Choosing moments to bound the energy of a C₁₃H₁₃ anion with one hexagon in the extended Hubbard model

The neutral parent is C₁₃H₁₃, with the SMILES [CH2]C(=C)c1c([CH2])ccc(C=C)c1[CH2]. Its 13 carbons, numbered in that order, have one π orbital each, and the 13 bonds are 1–2–3, 4–5–6, 7–8–9–10–11, 12–13, 2–4, 4–12, 5–7 and 9–12. The Hamiltonian is H = −t Σ hᵢⱼ + U Σ nᵢ↑nᵢ↓ + V Σ (nᵢ − 1)(nⱼ − 1), where hᵢⱼ = Σσ (c†ᵢσ cⱼσ + h.c.) hops along a bond. Here t = 1, U = 3 and V = 0.5 on the bonds, so energies are in units of t.

E₀ is the lowest energy of this finite lattice model with 14 π electrons. Which of 10 families of constraints raise a lower bound on it most cheaply?

Bounds are rounded outwards (lower ones down, upper ones up), and in the table of candidates, shares between 1.5% and 2% are rounded down. Unless stated otherwise, gaps and percentages come from the printed numbers.

The Hückel levels are ±2.380, ±1.768, ±1.501, ±1.124, ±0.833 and 0 (three times), so 14 free electrons leave an open shell, with four in the three orbitals at 0, at a total of −15.21. With the interaction, the best determinant found, with Sᶻ = 1, gives E₀ ≤ −6.158, and a matrix-product state of bond dimension 200 gives E₀ ≤ −7.178. Their difference, 1.020, serves as the correlation energy.

A ground state makes the matrix ⟨A†B⟩ positive semidefinite for A, B in any list of operators, and has ⟨A†(Σnᵢ − 14)⟩ = 0, so the least ⟨H⟩ under these conditions is a lower bound. The first list has 1, cᵢσ, nᵢ, nᵢ↑nᵢ↓, cᵢ↑cᵢ↓, the spins Sᵢ and their adjoints. Averaging over spin rotations and the symmetry (1↔3) leaves 492 unknown moments, and the bound is −12.550. No state has the optimal moments found. They make atom 2 empty, single and double with probabilities p₀ = 0.000, p₁ = 0.919 and p₂ = 0.081, for which Cauchy–Schwarz limits √(⟨h₁₂⟩² + ⟨h₂₃⟩² + ⟨h₂₄⟩²) to √(8p₁)(√p₀ + √p₂) = 0.77, yet they have √(1.258² + 1.258² + 0.841²) = 1.97.

At atom 2 the equations of motion are
  [c₂↑, H] = −c₁↑ − c₃↑ − c₄↑ + 3n₂↓c₂↑ + φc₂↑,
  [n₂↓c₂↑, H] = 3n₂↓c₂↑ + φn₂↓c₂↑ − (n₂↓c₁↑ − S⁻₂c₁↓ + c†₁↓c₂↑c₂↓) − (n₂↓c₃↑ − S⁻₂c₃↓ + c†₃↓c₂↑c₂↓) − (n₂↓c₄↑ − S⁻₂c₄↓ + c†₄↓c₂↑c₂↓),
where φ = 0.5(n₁ − 1) + 0.5(n₃ − 1) + 0.5(n₄ − 1) is the potential of the other atoms.
They suggest some of these 10 candidates, each taken together with adjoints, spin-rotated images and i ↔ j:
- Hubbard operators: nᵢ↓cᵢ↑ on the 13 atoms
- bond hops: c†ᵢσ cⱼσ′ on the 13 bonds
- bond pairs: cᵢσ cⱼσ′ on the 13 bonds
- spin-dressed electrons: Sᶻᵢcⱼ↑ + S⁻ᵢcⱼ↓ on the 13 bonds
- charge-dressed electrons: nᵢcⱼ↑ on the 13 bonds
- spin twists: Sᵢ×Sⱼ on the 13 bonds
- distant charge dressings: nᵢcₖ↑ on the 18 pairs i, k two bonds apart
- two-site density matrices: ρ ⪰ 0 on the 13 bonds
- three-site density matrices: ρ ⪰ 0 on the 18 connected triples
- stationarity conditions: ⟨[H, A†B]⟩ = 0, true of any eigenstate, for A and B of the form cᵢ↑ or nᵢ↓cᵢ↑

Each round tries every candidate left. The table gives the share of the remaining gap that it closes, and in brackets the moments that it adds. Of those that close at least 2% and a third of the round's largest share, the best per added moment is kept. A row ends when its family is kept, and too large means over 3500 moments. We stop after six rounds. Figures for sets whose bounds aren't printed use unrounded values.

candidate | round 1 | round 2 | round 3 | round 4 | round 5 | round 6
Hubbard operators | 60% (200) | 54% (164)
bond hops | 71% (638) | 59% (614) | 30% (614) | 6% (564) | 5% (514) | too large
bond pairs | 34% (279) | 12% (255) | 0% (255) | 0.5% (238) | 0.5% (221) | too large
spin-dressed electrons | 0% (529) | 33% (493) | 32% (735) | 43% (1151)
charge-dressed electrons | 41% (529) | 20% (493) | 37% (735)
spin twists | 0% (67) | 8% (67) | 2% (67) | 1.5% (67) | 0.5% (67) | 0% (50)
distant charge dressings | 1.6% (843) | 1% (843) | 23% (1087) | 16% (1592) | too large | too large
two-site density matrices | 32% (36)
three-site density matrices | 61% (1216) | 43% (1180) | 35% (1130) | 28% (947) | 26% (748)
stationarity conditions | 0% (265) | 0% (265) | 0% (265) | 7% (192) | 4% (192) | 7% (156)

round | added | moments | largest block | seconds for the kept set | E₀ ≥ | gap/correlation energy
1 | two-site density matrices | 528 | 24 | 0.3 | −10.856 | 361%
2 | Hubbard operators | 692 | 24 | 0.5 | −8.871 | 166%
3 | charge-dressed electrons | 1427 | 48 | 1.9 | −8.239 | 104%
4 | spin-dressed electrons | 2578 | 72 | 11 | −7.781 | 59%
5 | three-site density matrices | 3326 | 72 | 21 | −7.624 | 44%
6 | stationarity conditions | 3482 | 72 | 28 | −7.592 | 41%

The spin-dressed electrons work together with the two-site density matrices: they raise the bound by under 0.001 in round 1, but by 1.196 in round 2. Once the Hubbard operators are in, the gain from bond hops falls from 2.154 to 0.508. Leaving one family out of the final set multiplies its gap by 1.00 (two-site density matrices), 2.1 (Hubbard operators), 1.65 (charge-dressed electrons), 1.72 (spin-dressed electrons), 1.40 (three-site density matrices) and 1.08 (stationarity conditions).

Here are some uncertified moments of the optima found, beside the symmetry-averaged trial state's. Spin correlations are left out where the energy needn't fix them yet.

moment | round 1 | round 2 | round 6 | trial state
⟨n₁⟩ | 1.184 | 1.082 | 1.052 | 1.014
⟨n₂⟩ | 1.014 | 1.070 | 1.041 | 1.012
⟨n₄⟩ | 1.092 | 1.073 | 1.137 | 1.048
⟨n₅⟩ | 1.031 | 1.051 | 1.067 | 1.048
⟨n₆⟩ | 1.157 | 1.139 | 1.088 | 1.115
⟨n₁↑n₁↓⟩ | 0.197 | 0.131 | 0.112 | 0.091
⟨n₂↑n₂↓⟩ | 0.115 | 0.221 | 0.197 | 0.177
⟨n₄↑n₄↓⟩ | 0.102 | 0.203 | 0.237 | 0.186
⟨n₅↑n₅↓⟩ | 0.094 | 0.212 | 0.212 | 0.208
⟨n₆↑n₆↓⟩ | 0.175 | 0.186 | 0.143 | 0.179
⟨h₁₂⟩ | 1.215 | 1.179 | 1.087 | 1.104
⟨h₂₄⟩ | 0.949 | 0.874 | 0.872 | 0.813
⟨h₄₅⟩ | 1.001 | 0.968 | 0.911 | 0.899
⟨h₄,₁₂⟩ | 1.062 | 0.992 | 0.915 | 0.915
⟨h₅₆⟩ | 1.119 | 1.252 | 1.195 | 1.222
⟨S₁·S₂⟩ | – | – | −0.258 | −0.272
⟨S₂·S₄⟩ | – | – | −0.132 | −0.129
⟨S₄·S₅⟩ | – | – | −0.131 | −0.140
⟨S₄·S₁₂⟩ | – | – | −0.130 | −0.145

The mean occupations per one-electron orbital, each rounded on its own, are:

level | round 1 | round 2 | round 6 | trial state
−2.380 | 1.991 | 1.980 | 1.962 | 1.953
−1.768 | 1.981 | 1.966 | 1.937 | 1.931
−1.501 | 1.983 | 1.962 | 1.931 | 1.921
−1.124 | 1.992 | 1.954 | 1.897 | 1.888
−0.833 | 1.990 | 1.919 | 1.876 | 1.884
0.000 | 1.333 | 1.283 | 1.235 | 1.274
0.833 | 0.015 | 0.174 | 0.227 | 0.181
1.124 | 0.008 | 0.093 | 0.192 | 0.161
1.501 | 0.015 | 0.053 | 0.126 | 0.115
1.768 | 0.018 | 0.035 | 0.091 | 0.087
2.380 | 0.009 | 0.015 | 0.056 | 0.059

With the multipliers checked in interval arithmetic, the families kept give −7.592 ≤ E₀ ≤ −7.178. For other values of V, here is the bracket with the first list and Hubbard operators, and the share of it that one more family closes. Families that would need 1800 moments or more in the original model are left out.

V | 0 | 0.375 | 0.75 | 1.5 | 3
E₀ ≤ | −6.493 | −6.990 | −7.575 | −9.198 | −18.992
E₀ ≥ | −7.727 | −8.883 | −10.246 | −13.905 | −24.633
bond hops | 4% | 36% | 52% | 66% | 64%
bond pairs | 0% | 0.1% | 0.4% | 1% | 1%
spin-dressed electrons | 48% | 28% | 17% | 10% | 6%
charge-dressed electrons | 11% | 42% | 58% | 69% | 70%
spin twists | 0% | 0% | 0% | 0% | 0%
distant charge dressings | 9% | 33% | 46% | 58% | 54%
two-site density matrices | 2% | 20% | 18% | 12% | 12%
stationarity conditions | 0.4% | 0% | 0% | 0% | 0%